A stack of two layers of electrons

Fermions with the Coulomb interaction fill parallel planes, each with density 1/(πr_s²) and a neutralizing background in that plane, with no tunnelling. In Hartree units, we bound the ground-state energy per particle, ε, for d = 0.4, 1 and 2.

Layer | Height z | Charge | r_s | Flavours | Principal masses
1 | 0 | −1 | 1 | 2 | 1, 4
2 | d | −1 | 0.6 | 2 | 5, 20

Bounds on ε are rounded outwards (lower ones down, upper ones up). Gaps and the trial's gain come from the printed numbers.

A layer with ν flavours has kinetic energy at least t = 1/(ν m r_s²), and its Fermi sea has the exchange energy −8/(3π√ν r_s), with m the masses' geometric mean and exchange reduced by the ellipse. From above, each layer is independently a sea, a polarized sea or a crystal (a polarized determinant of Gaussians on a triangular lattice). Let x be its share of the particles.

Layer | Share x | t | Exchange | Best state | Kinetic | Potential
1 | 9/34 | 0.250 | −0.583 | sea | 0.250 | −0.583
2 | 25/34 | 0.139 | −0.971 | polarized | 0.278 | −1.373
So Σxt = 0.168 and ε ≤ −0.89.

From below (Onsager, Lieb–Narnhofer), smear each charge of layer i, and its background, over a ball of radius Rᵢ, and let zᵢⱼ be the layers' distances. By Newton's theorem that can only lower repulsion. The smeared energy is positive, once the self-energies 3x/(5R) are added. A sheet's potential is −2πn|z|, so unsmearing the backgrounds costs xᵢ⟨|zᵢⱼ + h − h′| − zᵢⱼ⟩/r_s,j² for each ordered pair of layers, h and h′ being heights in their balls. Within a layer that's 18xR/(35r_s²). For hollow shells 3/5 and 18/35 become 1/2 and 2/3.

d = 0.4 | 1 | 2
R | 0.65 | 0.59
R/r_s | 0.65 | 0.98
self-energy | 0.244 | 0.748
own background | 0.088 | 0.620
The overlap 1–2 (0.65 + 0.59 > 0.4) costs 0.093. So ε ≥ 0.168 − 0.992 − 0.708 − 0.093, which certifies −1.63.

d = 1 | 1 | 2
R | 0.94 | 0.64
R/r_s | 0.94 | 1.1
self-energy | 0.169 | 0.689
own background | 0.128 | 0.672
The overlap 1–2 (0.94 + 0.64 > 1) costs 0.008. So ε ≥ 0.168 − 0.858 − 0.800 − 0.008, which certifies −1.50.

d = 2 | 1 | 2
R | 1.08 | 0.65
R/r_s | 1.1 | 1.1
self-energy | 0.147 | 0.679
own background | 0.147 | 0.683
No two layers' balls overlap. So ε ≥ 0.168 − 0.826 − 0.830, which certifies −1.49.

ε ≥ | d = 0.4 | d = 1 | d = 2
equal shells | −1.71 (R = 0.48) | −1.59 (R = 0.56) | −1.59 (R = 0.57)
unequal shells | −1.71 | −1.57 | −1.56
unequal balls | −1.63 | −1.50 | −1.49
best gap/1.06, the trial's gain over Σxt | 70% | 58% | 57%